Forces and potentials from energy bounds for ¹A₁, ³A₁ and ³B₂ in LiHe₂H⁶⁺ (centred triangle, R = 1.25 bohr)

Two electrons move in the continuum around fixed nuclei: Li, He(1) and He(2) form an equilateral triangle, at a distance R from H at its centre, where R = 1.25. In atomic units Ĥ = h₁ + h₂ + 1/r₁₂, with h = −∇²/2 − 1/r_H − 3/r_Li − 2/r_He(1) − 2/r_He(2). Energies omit the nuclear repulsion, 2·2/1.25 + 3/1.25 + 4/2.165 + 2·6/2.165 ≈ 12.990. The point group is C2v, with H at (0, 0, −0.16), Li at (0, 0, 1.09), He(1) at (0, 1.08, −0.78) and He(2) at (0, −1.08, −0.78). In each of the sectors ¹A₁ (totally symmetric), ³A₁ and ³B₂ (transforming like y), the levels are E₀ ≤ E₁ ≤ …, with each multiplet counted once. What does an enclosure of E₀ prove about the exact state?

Bounds are rounded outwards (lower ones and ρ down, upper ones up), and the factor 2λ + 2c − s is rounded up. Relative widths come from the printed numbers.

Certified lower bounds on the levels of h include −7.234 (1a₁), −5.635 (2a₁), −4.991 (1b₂), −3.986 (3a₁), −3.438 (2b₂) and −3.222 (4a₁). Their sums bound the levels of Ĥ, as the repulsion is positive. Bazley's projection, 1/r₁₂ ≥ (Q r₁₂ Q)⁻¹ with Q spanned by the pairs of 26 orbitals, restores part of it:

sector | some low configurations without repulsion | Bazley's E₀ ≥ | Bazley's E₁ ≥
¹A₁ | (1a₁)² −14.468, 1a₁ 2a₁ −12.869, (2a₁)² −11.270 | −13.037 | −12.127
³A₁ | 1a₁ 2a₁ −12.869, 1a₁ 3a₁ −11.220, 1a₁ 4a₁ −10.456 | −12.288 | −10.580
³B₂ | 1a₁ 1b₂ −12.225, 1a₁ 2b₂ −10.672, 2a₁ 1b₂ −10.626 | −11.720 | −10.077

A normalized ψ of K correlated Gaussians has λ = ⟨Ĥ⟩ and r = (Ĥ − λ)ψ. Even with half its kinetic energy, h is certified to stay above −14. So with T the electrons' kinetic energy and any s > 0, Ĥ + c ≥ (T + s)/2 for c = 28 + s/2. Given ρ ≤ E₁ and μ ≥ ⟨r|(Ĥ + c)⁻¹|r⟩, the weighted Temple inequality bounds λ − E₀ by ε = μ(ρ + c)/(ρ − λ). Where Bazley's bound on E₀ is closer, ε is the distance to that. The part χ of ψ orthogonal to the exact state lies above ρ and has ⟨χ|Ĥ − E₀|χ⟩ ≤ ε, so ‖χ‖² ≤ b = ε/(ρ − λ) and ⟨χ|T|χ⟩ ≤ τ = 2ε + (2λ + 2c − s)b. By hydrogen's inequality ⟨χ|1/r|χ⟩ ≤ ‖χ‖‖∇χ‖, its 1/r₁₂ is at most √(bτ), and its Σ1/r over both electrons twice that. For an operator A ≥ 0, √⟨A⟩ obeys the triangle inequality, so the exact mean lies between the two values (√⟨ψ|A|ψ⟩ ± √⟨χ|A|χ⟩)², once the larger is divided by 1 − b. Each step is rounded outwards, with μ covering the rounding of λ, and each ± has one more unit in its last digit for the rounding of the root before it.

¹A₁ has ρ = −12.127, s = 5 and c = 30.5. Some smaller bases give:

K | λ | μ | ε | b | τ | √(T in ψ) ± √τ | exact T
64 | −12.9004 | 0.000642 | 0.0153 | 0.0198 | 0.629 | 2.530 ± 0.795 | [3.0, 11.3]
128 | −12.90066 | 6.17×10⁻⁵ | 0.00147 | 0.00191 | 0.0607 | 2.530 ± 0.248 | [5.2, 7.8]

At K = 256 (59 s), λ = −12.900685 and μ = 6.76×10⁻⁶. Rounding up, ε = 0.000161, b = 0.000161/0.773685 = 0.000209, τ = 2·0.000161 + 30.20·0.000209 = 0.00664 and √(bτ) = 0.00118.

A | mean in ψ | its root ± √(bound in χ) | exact mean | relative width
T | 6.40243 | 2.5303 ± 0.0816 | [5.99, 6.83] | 13%
1/r₁₂ | 1.26945 | 1.1267 ± 0.0345 | [1.19, 1.35] | 13%
Σ1/r_H | 1.99503 | 1.4125 ± 0.0487 | [1.85, 2.14] | 15%
Σ1/r_Li | 4.69555 | 2.1669 ± 0.0487 | [4.48, 4.91] | 9.2%
Σ1/r_He(1) | 1.12272 | 1.0596 ± 0.0487 | [1.02, 1.23] | 19%

³A₁ has ρ = −10.58, s = 5 and c = 30.5. Some smaller bases give:

K | λ | μ | ε | b | τ | √(T in ψ) ± √τ | exact T
32 | −12.2631 | 0.00385 | 0.0249 | 0.0148 | 0.516 | 2.518 ± 0.720 | [3.2, 10.7]
64 | −12.26463 | 0.000503 | 0.00595 | 0.00354 | 0.124 | 2.519 ± 0.354 | [4.6, 8.3]
128 | −12.264813 | 5.46×10⁻⁵ | 0.000646 | 0.000384 | 0.0134 | 2.519 ± 0.117 | [5.7, 7.0]

At K = 256 (58 s), λ = −12.2648326 and μ = 7.29×10⁻⁶. Rounding up, ε = 0.0000862, b = 0.0000862/1.6848326 = 5.12×10⁻⁵, τ = 2·0.0000862 + 31.48·5.12×10⁻⁵ = 0.00179 and √(bτ) = 0.000303.

A | mean in ψ | its root ± √(bound in χ) | exact mean | relative width
T | 6.34298 | 2.5185 ± 0.0425 | [6.13, 6.56] | 6.8%
1/r₁₂ | 0.56906 | 0.7544 ± 0.0176 | [0.542, 0.597] | 9.7%
Σ1/r_H | 2.06038 | 1.4354 ± 0.0248 | [1.98, 2.14] | 7.8%
Σ1/r_Li | 3.58331 | 1.8930 ± 0.0248 | [3.49, 3.68] | 5.3%
Σ1/r_He(1) | 1.59164 | 1.2616 ± 0.0248 | [1.52, 1.66] | 8.8%

³B₂ has ρ = −10.077, s = 10 and c = 33. Some smaller bases give:

K | λ | μ | ε | b | τ | √(T in ψ) ± √τ | exact T
32 | −11.6954 | 0.00263 | 0.0246 | 0.0153 | 0.549 | 2.626 ± 0.742 | [3.5, 11.6]
64 | −11.69654 | 0.000338 | 0.00479 | 0.00296 | 0.107 | 2.626 ± 0.329 | [5.2, 8.8]
128 | −11.696685 | 4.10×10⁻⁵ | 0.000581 | 0.000359 | 0.0129 | 2.626 ± 0.115 | [6.3, 7.6]

At K = 256 (57 s), λ = −11.6967005 and μ = 5.06×10⁻⁶. Rounding up, ε = 0.0000717, b = 0.0000717/1.6197005 = 4.43×10⁻⁵, τ = 2·0.0000717 + 32.61·4.43×10⁻⁵ = 0.00159 and √(bτ) = 0.000266.

A | mean in ψ | its root ± √(bound in χ) | exact mean | relative width
T | 6.89416 | 2.6257 ± 0.0400 | [6.68, 7.11] | 6.2%
1/r₁₂ | 0.50268 | 0.7090 ± 0.0165 | [0.479, 0.527] | 9.5%
Σ1/r_H | 1.69988 | 1.3038 ± 0.0232 | [1.63, 1.77] | 8.2%
Σ1/r_Li | 3.38946 | 1.8410 ± 0.0232 | [3.30, 3.48] | 5.3%
Σ1/r_He(1) | 1.80632 | 1.3440 ± 0.0232 | [1.74, 1.87] | 7.2%

The total energy E is E₀ ∈ [λ − ε, λ] plus the centres' own [12.9900, 12.9901]. The virial theorem gives the force on a uniform stretch, −R dE/dR = E + ⟨T⟩:

state | E | E + ⟨T⟩ | dE/dR | the frame tends to
¹A₁ | [0.0891, 0.0895] | [6.0791, 6.9195] | [−5.54, −4.86] | expand
³A₁ | [0.7250, 0.7253] | [6.8550, 7.2853] | [−5.83, −5.48] | expand
³B₂ | [1.2932, 1.2934] | [7.9732, 8.4034] | [−6.73, −6.37] | expand

The exact means are ordered (with chains of overlapping ones in braces) as follows.
T: {¹A₁, ³A₁, ³B₂}, where ³A₁ lies below ³B₂
1/r₁₂: ³B₂ < ³A₁ < ¹A₁
Σ1/r_H: ³B₂ < {¹A₁, ³A₁}
Σ1/r_Li: ³B₂ < ³A₁ < ¹A₁
Σ1/r_He(1): ¹A₁ < ³A₁ < ³B₂